Choosing N-representability conditions beyond P, Q and G: 6 electrons in 7 orbitals of the molecule B1CC=[SiH]1 with its B–C2 bond stretched to 2.40 Å

The molecule C₂H₅BSi (SMILES B1CC=[SiH]1, with its heavy atoms numbered from the left), with its B–C2 bond stretched from 1.58 to 2.40 Å. Bond lengths in Å: B–Si 1.82; B–H5 1.16; Si–H9 1.46. We keep 6 electrons in 7 localized RHF/6-31G orbitals, and freeze the other 30. Filled in the mean field: 1 = σ(B–H5), 2 = σ(Si–H9), 3 = π(B–Si). Empty: 4 = π*(B–Si), 5 = p(B), 6 = σ*(Si–H9), 7 = σ*(B–H5).

H = Σ h_pq E_pq + ½ Σ (pq|rs)(E_pq E_rs − δ_qr E_ps), where E_pq = a_p†a_q + b_p†b_q, and a and b annihilate up and down electrons. Our bounds are for this finite model, defined by these rounded integrals, with h_pq = h_qp, (pq|rs) = (qp|rs) = (rs|pq) and all others zero. Repulsion integrals under 8 were replaced by their mean field. All energies are in millihartree.
h11 = −2063, h22 = −1929, h33 = −1612, h44 = −1505, h55 = −1553, h66 = −1268, h77 = −1231, h12 = 16, h13 = 23, h14 = 12, h16 = 2, h17 = −63, h23 = 13, h26 = −27, h34 = −75, h35 = −25, h37 = −12, h45 = −16, h46 = −9, h47 = −68, h56 = −32, h57 = 14, h67 = 7
(11|11) = 629, (11|22) = 147, (11|33) = 273, (11|44) = 324, (11|55) = 410, (11|66) = 156, (11|77) = 607, (22|22) = 558, (22|33) = 249, (22|44) = 252, (22|55) = 180, (22|66) = 532, (22|77) = 151, (33|33) = 319, (33|44) = 325, (33|55) = 310, (33|66) = 257, (33|77) = 279, (44|44) = 356, (44|55) = 348, (44|66) = 258, (44|77) = 330, (55|55) = 471, (55|66) = 193, (55|77) = 414, (66|66) = 543, (66|77) = 161, (77|77) = 629
(13|13) = 13, (14|14) = 26, (15|15) = 40, (17|17) = 145, (23|23) = 12, (24|24) = 17, (26|26) = 133, (34|34) = 93, (35|35) = 13, (36|36) = 11, (37|37) = 11, (45|45) = 17, (46|46) = 16, (47|47) = 20, (57|57) = 32
(11|13) = −12, (11|14) = −12, (11|16) = 16, (11|17) = −45, (11|26) = 19, (11|34) = 104, (11|35) = 12, (11|37) = 11, (22|16) = −9, (22|17) = 16, (22|26) = −76, (22|34) = −73, (22|46) = 8, (22|47) = −8, (22|56) = −12, (33|17) = 42, (33|26) = 37, (33|34) = 16, (44|17) = 57, (44|26) = 37, (44|34) = 44, (55|15) = −10, (55|16) = 8, (55|17) = 75, (55|25) = 10, (55|26) = 27, (55|34) = 93, (66|16) = −9, (66|17) = 18, (66|26) = −93, (66|34) = −68, (66|46) = 8, (66|47) = −8, (66|56) = −11, (77|13) = −10, (77|14) = −8, (77|16) = 15, (77|17) = −66, (77|26) = 21, (77|34) = 104, (77|35) = 11, (77|37) = 10
(13|14) = 18, (13|17) = 9, (13|37) = 9, (13|47) = 14, (14|34) = 8, (14|37) = 13, (14|47) = 20, (15|57) = 32, (17|34) = 25, (23|24) = −14, (23|36) = 11, (23|46) = −13, (24|36) = −11, (24|46) = 15, (26|34) = −10, (35|45) = 12, (36|46) = −12, (37|47) = 13

How cheaply can we bound the energy E of the lowest singlet to within 0.4? The variational 2-RDM (two-electron reduced density matrix) lower bound, or bootstrap, is a semidefinite program. Its unknowns are the one- and two-body moments (expectation values), and it minimizes ⟨H⟩ under conditions that the true state meets. The moments that it finds, the minimizer, need not be those of any state. They can be taken real, and averaged over spin rotations. We start with the sum rules ⟨N⟩ = 6, ⟨E_pq N⟩ = 6⟨E_pq⟩ and ⟨S²⟩ = 0, and with ⟨O†O⟩ ≥ 0 for every O that removes two electrons (the P condition), adds two (Q) or moves one (G). At each step we try further conditions, going on to larger ones, up to a limit, if none gains much. We shortlist them by their results, and from that list keep the cheapest that meets the target, or else the cheapest that gains at least three quarters as much as the best.

For orbital 1, say, α1 = a1†a1, β1 = b1†b1, α1′ = 1 − α1, n1 = E11, m1 = 2 − n1, S1 is its spin, and z1 and s1 project on zero and single occupation. A configuration lists the number of electrons in each orbital. The upper bound comes from a truncated configuration-interaction (CI) trial state, here multireference CISD (up to two electrons moved from 2220000, 2202000 or 2020020), at −7126.079. Its main configurations, with their weights rounded down, are 2220000 93.2%, 2202000 4.3%, 2020020 0.86%, 0220002 0.65%, 1211001 0.17%, 2111010 0.12%. We build several such states with the help of full CI, which is affordable here, and pick one with a small error. Full CI also guides the search, by showing how much is left to gain. Numbers are computed in floating point unless they are called proved. Proved bounds are rounded outwards. Unproved energies and gains can be off by 1 in their last digit, as we round them so that they add up. Working uses the printed numbers, an expectation value given without working uses the unrounded moments, and a 0 may be a small number rounded.

Step 1. P, Q and G give −7129.463, which leaves a gap of 3.384. We show a few of the moments, rounded, in units of 10⁻⁴. We mostly pick ones that differ a lot from the trial state's, or that a test below depends on.
moment | meaning | trial state | minimizer
z1 | σ(B–H5) empty | 83 | 98
m1m2 | holes in σ(B–H5) times holes in σ(Si–H9) | 3 | 86
m1m3 | holes in σ(B–H5) times holes in π(B–Si) | 40 | 143
m3n6 | holes in π(B–Si) times electrons in σ*(Si–H9) | 31 | 111
S1·S3 | spin correlation of σ(B–H5) and π(B–Si) | −19 | −17
E71² | a pair from σ(B–H5) to σ*(B–H5) | −1654 | −1773
E32E64 | electrons from σ(Si–H9) to π(B–Si) and from π*(B–Si) to σ*(Si–H9) | 201 | 295
Against the trial state, the minimizer changes the terms of H that move no electrons by +4.35. Among the others, it saves most on moving a pair from σ(B–H5) to σ*(B–H5) (−1.72), then two electrons from σ(B–H5) and π(B–Si) to π*(B–Si) and σ*(B–H5) (−1.29), then a pair from σ(Si–H9) to σ*(Si–H9) (−0.93).
With K = n4 + n5 + n6 + n7 electrons excited, ⟨K(K − 1)⟩/⟨K⟩ would be 1 for double excitations alone. It is 1.04 in the trial state and 1.37 in the minimizer, whose excitations come in larger bunches.

Erdahl's T1 condition is ⟨O†O + OO†⟩ ≥ 0 for any sum O of products of three annihilators. The three-body terms cancel. The negative eigenvalues of the whole T1 matrix, over spin orbitals, add up to −604 in those units, with most weight on products of the orbitals 236 (18%), 147 (8%), 234 (7%) and 134 (7%).

To find the numbered tests, we scan thousands of simple inequalities at the minimizer, and pick a few that it breaks, favouring short ones with a large estimated gain. For contrast, we sometimes add one that it meets.

(1) This tests the amplitude for moving two electrons from σ(Si–H9) and π*(B–Si) to π(B–Si) and σ*(Si–H9) with the T1 operators u = a2b3a6, v = b2a3a6 and w = a2b2a4, writing (u,v) for ⟨u†v + vu†⟩.
(u,u) = ⟨α2β3α6 + α2′β3′α6′⟩ = ⟨α6 + α2′β3′ − α2′α6 − β3′α6⟩ = 107 + 22 − 105 − 27 = −3, which is already impossible
(v,v) = ⟨β2α3α6 + β2′α3′α6′⟩ = ⟨α6 + β2′α3′ − β2′α6 − α3′α6⟩ = 107 + 22 − 105 − 29 = −5, which is already impossible
(w,w) = ⟨α2β2α4 + α2′β2′α4′⟩ = ⟨α4 + α2′β2′ − α2′α4 − β2′α4⟩ = 502 + 106 − 22 − 22 = 564
(u,v) = ⟨−a2†b3†b2a3⟩ = −4
(u,w) = ⟨a6†b3†b2a4⟩ = 80
(v,w) = ⟨−a3†a6†a4a2⟩ = −67
For O = 4u − 4v − w, (O,O) = 16(−3) + 16(−5) + 564 − 32(−4) − 8(80) + 8(−67) = −612, which is impossible. The trial state gives 117. Mixing in 612/729 ≈ 84% of the trial state would repair it, so alone it can close at most that much of the gap.

(2) X = α1′ + α3′ − β1′ takes integer values, so X(X − 1) ≥ 0.
⟨½X(X − 1)⟩ = ⟨β1′ − α1′β1′ + α1′α3′ − β1′α3′⟩ = 106 − 98 + 30 − 41 = −3, which is impossible. The trial state gives 0.2.

Braces limit O to some orbitals. Three sets in braces give the orbitals for each of O's three factors. Doublet or quartet limits O to that spin. We can ask that a few orbitals have a positive reduced density matrix, with only the electron numbers and spins that the other orbitals can complete. Its higher moments are new unknowns, shared with any other condition on those orbitals.
A condition's cost is its number of Lagrange multipliers: one for an equation or inequality, and r(r + 1)/2 for each spin block with r rows, which makes 3724 for P, Q and G. Its least eigenvalue is that of its matrix at the current minimizer, in the moments' units, with a row for each distinct product of operators. Its gain is the rise in the bound when we add it and solve again. A density matrix has a row for each allowed state. Higher moments are chosen to make the least eigenvalue as large as possible, even where kept conditions share them.
To search for good orbitals for a type of condition, we estimate the gains of many choices, solve with up to three of the most promising, and list the best. Other candidates may just take the orbitals of a numbered test. In all we solve with 16 conditions, and list 9.
condition | cost | least eigenvalue | gain
(1) alone | 1 | – | 0.103
density matrix of {1,3} | 15 | −1.2 | 0.047
T1 on {2,3,6} | 37 | −9.0 | 0.175
(2) for every choice of orbitals | 42 | – | 0.043
density matrix of {2,4,6} | 105 | −1.1 | 0.420
T1 on {2,3,4,6} | 220 | −26 | 0.843
density matrices of {1,5,7}, {2,3,6} and {2,4,6} | 315 | −1.1 | 0.605
T1 on {2,3}{1,3,4,6}{2,3,4,6} | 510 | −24 | 0.880
doublet T1 on {2,3}{1,2,4,6}{1,3,4,6} | 528 | −24 | 0.857
We keep T1 on {2,3,4,6}, and the gap falls to 2.541.

Step 2.
moment | meaning | trial state | minimizer
z1 | σ(B–H5) empty | 83 | 98
m1n7 | holes in σ(B–H5) times electrons in σ*(B–H5) | 298 | 361
m2n5 | holes in σ(Si–H9) times electrons in p(B) | 1 | 30
m2n7 | holes in σ(Si–H9) times electrons in σ*(B–H5) | 3 | 101
E71² | a pair from σ(B–H5) to σ*(B–H5) | −1654 | −1769
⟨K(K − 1)⟩/⟨K⟩ is 1.38, against 1.04 in the trial state.

The negative eigenvalues of T1 add up to −597, led by 147 (9%), 134 (8%), 137 (7%) and 127 (7%).

(3) X = β5 + α6 + β6 − α2′ − β2′ takes integer values, so X(X − 1) ≥ 0.
⟨½X(X − 1)⟩ = ⟨α2′ + β2′ + α2′β2′ − α2′β5 − β2′β5 − α2′α6 − β2′α6 − α2′β6 − β2′β6 + β5α6 + β5β6 + α6β6⟩ = 102 + 102 + 95 − 7 − 8 − 96 − 98 − 98 − 96 + 3 + 1 + 94 = −6, which is impossible. The trial state gives 3.4. So alone it can close at most 6/9.4 ≈ 64% of the gap.

(4) This tests the amplitude for moving a pair from p(B) to σ*(B–H5) with the T1 operators u = a1a7b7, v = a1a5b5 and w = a3a7b7.
(u,u) = ⟨α1α7β7 + α1′α7′β7′⟩ = ⟨α1′ − α1′α7 − α1′β7 + α7β7⟩ = 107 − 90 − 90 + 81 = 8
(v,v) = ⟨α1α5β5 + α1′α5′β5′⟩ = ⟨α1′ − α1′α5 − α1′β5 + α5β5⟩ = 107 − 18 − 19 + 24 = 94
(w,w) = ⟨α3α7β7 + α3′α7′β7′⟩ = ⟨α3′ − α3′α7 − α3′β7 + α7β7⟩ = 514 − 29 − 26 + 81 = 540
(u,v) = ⟨a7†b7†b5a5⟩ = 34
(u,w) = ⟨−a3†a1 + a3†a1α7 + a3†a1β7⟩ = −(−61) + (−9) + (−10) = 42
(v,w) = 0
For O = 12u − 4v − w, (O,O) = 144(8) + 16(94) + 540 − 96(34) − 24(42) + 8(0) = −1076, which is impossible. The trial state gives 764.

(5) W = 3 S1·S3 − S1·S4 vanishes unless σ(B–H5) has an unpaired electron. If only orbital 3 has one too, W ≥ −9/4, and if only 4 has, W ≥ −¼. If both have, W is ½ in the quartet and −½ ± ½√13 in the doublets. So, rounding down, W ≥ −(19/8) s1.
⟨(19/8) s1 + 3 S1·S3 − S1·S4⟩ = (19/8)(18) + 3(−19) − 3 = −17.25, which is impossible. The trial state gives 3.8. So alone it can close at most 17.25/21.05 ≈ 82% of the gap.

We solve with 14 conditions, and list 8.
condition | cost | least eigenvalue | gain
(3) alone | 1 | – | 0.022
(5) alone | 1 | – | 0.069
T1 on {1,3}{5,7}{5,7} | 39 | −8.3 | 0.097
density matrix of {3,4,7} | 105 | −0.98 | 0.236
density matrix of {2,5,6} | 105 | −0.31 | 0.054
doublet T1 on {1,3,4,7} | 210 | −24 | 0.633
(5) for every choice of orbitals | 210 | – | 0.072
T1 on {1,3,4,7} | 220 | −24 | 0.633
We keep doublet T1 on {1,3,4,7}, and the gap falls to 1.908.

Step 3. The unit is now 10⁻⁵.
moment | meaning | trial state | minimizer
z1 | σ(B–H5) empty | 831 | 949
m1n6 | holes in σ(B–H5) times electrons in σ*(Si–H9) | 34 | 1135
n6n7 | electrons in σ*(Si–H9) times electrons in σ*(B–H5) | 30 | 1002
S1·S3 | spin correlation of σ(B–H5) and π(B–Si) | −186 | −253
E41E73 | electrons from σ(B–H5) to π*(B–Si) and from π(B–Si) to σ*(B–H5) | −4005 | −5777
⟨K(K − 1)⟩/⟨K⟩ is 1.35, against 1.04 in the trial state.

T2 is like T1, but for products of a creator followed by two annihilators. The negative eigenvalues of T1 add up to −4940, led by 236 (11%), 234 (8%), 246 (7%) and 126 (7%). Those of T2 add up to −32440, led by 3†17 (3%), 1†13 (3%), 4†34 (2%) and 1†17 (2%).

(6) W = 2 S1·S3 + S1·S6 vanishes unless σ(B–H5) has an unpaired electron. If only orbital 3 has one too, W ≥ −3/2, and if only 6 has, W ≥ −¾. If both have, W is ¾ in the quartet and −¾ ± ½√3 in the doublets. So, rounding down, W ≥ −(13/8) s1.
⟨(13/8) s1 + 2 S1·S3 + S1·S6⟩ = (13/8)(236) + 2(−253) + (−4) = −126.5, which is impossible. The trial state gives 38.

T2′ extends T2 by letting each of its two squares add its own single annihilators, on any of the same orbitals, to O.
We solve with 21 conditions, and list 11.
condition | cost | least eigenvalue | gain
density matrix of {1,3,6} | 105 | −3.3 | 0.110
density matrix of {1,3,7} | 105 | −4.4 | 0.270
T1 on {1,6}{2,7}{1,2,7} | 115 | −64 | 0.049
(6) for every choice of orbitals | 210 | – | 0.092
T1 on {1,3,4,7} | 220 | 0 | 0.000
T1 on {1,4,5,7} | 220 | −84 | 0.368
density matrices of {1,3,4}, {1,3,6} and {1,3,7} | 315 | −4.8 | 0.288
doublet T1 on {2}{1,3,6}{2,4,5,6,7} | 351 | −121 | 0.099
quartet T2 on {1,3,7}†{1,4,5,7}{3,4,5,7} | 465 | −114 | 0.588
T2′ on {1,3,7} | 606 | −63 | 0.170
T1 on {1,3,4,5,7} | 875 | −128 | 0.690
The last addition has cut the gain of T1 on {1,3,4,7} from 0.633 to 0.000. We keep quartet T2 on {1,3,7}†{1,4,5,7}{3,4,5,7}, and the gap falls to 1.320.

Step 4. The unit is now 10⁻⁴.
moment | meaning | trial state | minimizer
m1m2 | holes in σ(B–H5) times holes in σ(Si–H9) | 3 | 107
m1n6 | holes in σ(B–H5) times electrons in σ*(Si–H9) | 3 | 112
m1n7 | holes in σ(B–H5) times electrons in σ*(B–H5) | 298 | 321
E51² | a pair from σ(B–H5) to p(B) | −630 | −753
E41E73 | electrons from σ(B–H5) to π*(B–Si) and from π(B–Si) to σ*(B–H5) | −400 | −505
Against the trial state, the minimizer changes the terms of H that move no electrons by +2.72. Among the others, it saves most on moving two electrons from σ(B–H5) and π(B–Si) to π*(B–Si) and σ*(B–H5) (−0.70), then a pair from σ(B–H5) to p(B) (−0.49), then two electrons from σ(Si–H9) and π(B–Si) to π*(B–Si) and σ*(Si–H9) (−0.43).
⟨K(K − 1)⟩/⟨K⟩ is 1.32, against 1.04 in the trial state.

The negative eigenvalues of T1 add up to −551, led by 236 (10%), 234 (9%), 246 (7%) and 267 (6%).

(7) This tests the amplitude for moving a pair from σ(B–H5) to p(B) with the T1 operators u = a1b1a7, v = a1b1a4, w = a3b3a7 and x = a5b5a7.
(u,u) = ⟨α1β1α7 + α1′β1′α7′⟩ = ⟨α7 + α1′β1′ − α1′α7 − β1′α7⟩ = 14
(v,v) = ⟨α1β1α4 + α1′β1′α4′⟩ = ⟨α4 + α1′β1′ − α1′α4 − β1′α4⟩ = 530
(w,w) = ⟨α3β3α7 + α3′β3′α7′⟩ = ⟨α7 + α3′β3′ − α3′α7 − β3′α7⟩ = 515
(x,x) = ⟨α5β5α7 + α5′β5′α7′⟩ = ⟨1 − α5 − β5 − α7 + α5β5 + α5α7 + β5α7⟩ = 9890
(u,v) = ⟨a7†a4 − a7†a4α1′ − a7†a4β1′⟩ = 37
(u,w) = ⟨a3†b3†b1a1⟩ = 46
(u,x) = ⟨a5†b5†b1a1⟩ = −376
(v,w) = 0
(v,x) = 0
(w,x) = ⟨a5†b5†b3a3⟩ = −286
For O = 20u − v − w + x, (O,O) = 400(14) + 530 + 515 + 9890 − 40(37) − 40(46) + 40(−376) + 2(0) − 2(0) − 2(−286) = −1253, which is impossible. The trial state gives 2235.

We solve with 13 conditions, and list 6.
condition | cost | least eigenvalue | gain
density matrix of {1,3,7} | 105 | −0.32 | 0.092
T1 on {4,7}{1,3,5}{1,3,5} | 192 | −6.2 | 0.250
T1 on {2}{1,3,6}{4,5,6,7} | 342 | −8.4 | 0.058
doublet T1 on {6}{1,2,3,4}{4,5,6,7} | 378 | −9.2 | 0.048
density matrices of {1,3,7}, {2,4,6}, {2,5,6} and {3,4,7} | 420 | −0.52 | 0.216
T1 on {1,3,4,5,7} | 875 | −9.2 | 0.505
We keep T1 on {1,3,4,5,7}, and the gap falls to 0.815.

Step 5. The unit is now 10⁻⁵.
moment | meaning | trial state | minimizer
m1m2 | holes in σ(B–H5) times holes in σ(Si–H9) | 34 | 994
m1n6 | holes in σ(B–H5) times electrons in σ*(Si–H9) | 34 | 1074
m2n7 | holes in σ(Si–H9) times electrons in σ*(B–H5) | 30 | 887
E21 | an electron from σ(B–H5) to σ(Si–H9) | −63 | −318
E62E43 | electrons from σ(Si–H9) to σ*(Si–H9) and from π(B–Si) to π*(B–Si) | 1254 | 2071
⟨K(K − 1)⟩/⟨K⟩ is 1.28, against 1.04 in the trial state.

The negative eigenvalues of T1 add up to −4752, led by 234 (9%), 236 (9%), 134 (9%) and 246 (7%).

(8) This tests the amplitude for moving an electron from σ(B–H5) to σ(Si–H9) with the T1 operators u = a2b6a7, v = a1b6a7 and w = a1b1a7.
(u,u) = ⟨α2β6α7 + α2′β6′α7′⟩ = ⟨α2′ − α2′β6 − α2′α7 + β6α7⟩ = 1038 − 985 − 235 + 217 = 35
(v,v) = ⟨α1β6α7 + α1′β6′α7′⟩ = ⟨α1′ − α1′β6 − α1′α7 + β6α7⟩ = 1020 − 258 − 766 + 217 = 213
(w,w) = ⟨α1β1α7 + α1′β1′α7′⟩ = ⟨α7 + α1′β1′ − α1′α7 − β1′α7⟩ = 840 + 886 − 766 − 763 = 197
(u,v) = ⟨−a2†a1 + a2†a1β6 + a2†a1α7⟩ = −(−159) + (−25) + (−7) = 127
(u,w) = ⟨a2†b6†b1a1⟩ = −14
(v,w) = ⟨−b6†b1α1′ + b6†b1α7⟩ = −99 + (−37) = −136
For O = 3u − 2v − w, (O,O) = 9(35) + 4(213) + 197 − 12(127) − 6(−14) + 4(−136) = −620, which is impossible. The trial state gives 1155. So alone it can close at most 620/1775 ≈ 35% of the gap.

(9) The spin of σ(Si–H9) can't pair fully with π(B–Si) and σ*(B–H5) at once. They have spin j ≤ 1, and its product with a spin ½ is at least −(j + 1)/2. So S2·(S3 + S7) ≥ −s2.
⟨s2 + S2·S3 + S2·S7⟩ = 173 + (−117) + (−38) = 18, so it holds. The trial state gives 47.

We solve with 13 conditions, and list 8.
condition | cost | least eigenvalue | gain
(8) alone | 1 | – | 0.008
(9) for every choice of orbitals | 105 | – | 0.000
T1 on {4,7}{1,3,5}{1,3,5} | 192 | 1.8 | 0.000
doublet T1 on {1,2}{1,6}{2,5,6,7} | 253 | −61 | 0.039
density matrices of {1,2,6}, {3,4,7} and {4,5,6} | 315 | −12 | 0.141
T1 on {1,2,5,6,7} | 875 | −93 | 0.061
density matrix of {1,3,4,7} | 902 | −2.2 | 0.242
T1 on {2,3}{1,3,6}{3,4,5,6,7} | 1271 | −160 | 0.148
We keep the density matrix of {1,3,4,7}, and the gap falls to 0.573.

Step 6.
moment | meaning | trial state | minimizer
m1m2 | holes in σ(B–H5) times holes in σ(Si–H9) | 34 | 741
m1n6 | holes in σ(B–H5) times electrons in σ*(Si–H9) | 34 | 693
m3n4 | holes in π(B–Si) times electrons in π*(B–Si) | 18447 | 18626
E71² | a pair from σ(B–H5) to σ*(B–H5) | −16545 | −16724
E23E31 | electrons from π(B–Si) to σ(Si–H9) and from σ(B–H5) to π(B–Si) | 24 | 317

The negative eigenvalues of T1 add up to −3576, led by 234 (12%), 134 (11%), 267 (10%) and 246 (8%). Those of T2 add up to −17181, led by 3†26 (3%), 6†34 (3%), 4†26 (3%) and 1†26 (3%).

(10) This tests the amplitude for moving an electron from σ(B–H5) to σ(Si–H9) with the T1 operators u = a1a3a4, v = a2a3a4 and w = a3a4a6.
(u,u) = ⟨α1α3α4 + α1′α3′α4′⟩ = ⟨α4 + α1′α3′ − α1′α4 − α3′α4⟩ = 4837 + 66 − 188 − 4677 = 38
(v,v) = ⟨α2α3α4 + α2′α3′α4′⟩ = ⟨α4 + α2′α3′ − α2′α4 − α3′α4⟩ = 4837 + 76 − 162 − 4677 = 74
(w,w) = ⟨α3α4α6 + α3′α4′α6′⟩ = ⟨α3′ − α3′α4 − α3′α6 + α4α6⟩ = 4878 − 4677 − 121 + 111 = 191
(u,v) = ⟨−a2†a1α3′ + a2†a1α4⟩ = −63 + (−63) = −126
(u,w) = ⟨−a6†a1α3′ + a6†a1α4⟩ = −(−66) + (−15) = 51
(v,w) = ⟨−a6†a2α3′ + a6†a2α4⟩ = −6 + 10 = 4
For O = 4u + 3v − w, (O,O) = 16(38) + 9(74) + 191 + 24(−126) − 8(51) − 6(4) = −1991, which is impossible. The trial state gives 1617.

We solve with 20 conditions, and list 10.
condition | cost | least eigenvalue | gain
(10) with any coefficients | 6 | −78 | 0.023
T1 on {2,4,5,6} | 220 | −18 | 0.027
density matrices of {1,2,6}, {2,4,6}, {3,5,6} and {4,5,6} | 420 | −9.4 | 0.132
doublet T1 on {2,3,6}{2,3,6}{1,3,5,6,7} | 630 | −31 | 0.072
density matrix of {1,2,6,7} | 902 | −4.4 | 0.114
T1 on {2,6}{1,2,4,5,6}{1,2,4,6,7} | 1217 | −101 | 0.104
T1 on {2,3}{1,3,6}{3,4,5,6,7} | 1271 | −123 | 0.110
density matrices of {1,2,5,6} and {1,2,6,7} | 1804 | −4.4 | 0.158
T1 on {1,2,3,4,5,6} | 2695 | −95 | 0.187
T2 on {2,3,4,5,6}†{2,3,6}{2,5,6} | 2950 | −71 | 0.089
We keep T1 on {1,2,3,4,5,6}, and the gap falls to 0.386.

These six additions cost 5367, and meet the target. Leaving out each addition in turn would lose 0.000, 0.000, 0.001, 0.055, 0.211 and 0.187. So quartet T2 on {1,3,7}†{1,4,5,7}{3,4,5,7}, the costliest that the target can spare, could now be dropped, which would save 465 and leave a gap of 0.387. For comparison, P, Q and G would leave 0.775 with all of T1 at a cost of 6958, or 0.096 with all of T2′ at a cost of 74781.

For the conditions that we kept, the Lagrange multipliers write H as a constant plus terms with nonnegative expectation values (a sum-of-squares certificate, too long to print). Rounding them and the trial state, checking in exact arithmetic and rounding the result outwards proves −7126.466 ≤ E ≤ −7126.079.
Evaluating the certificate in the trial state shows where the remaining gap is, rounded so as to add up: 0.039 in P, 0.038 in Q, 0.155 in G, 0.003 in quartet T2 on {1,3,7}†{1,4,5,7}{3,4,5,7}, 0.024 in T1 on {1,3,4,5,7}, 0.036 in the density matrix of {1,3,4,7} and 0.091 in T1 on {1,2,3,4,5,6}. The other conditions have under 0.001 each. Full CI gives −7126.164, so 0.085 of the gap is the trial state's own error.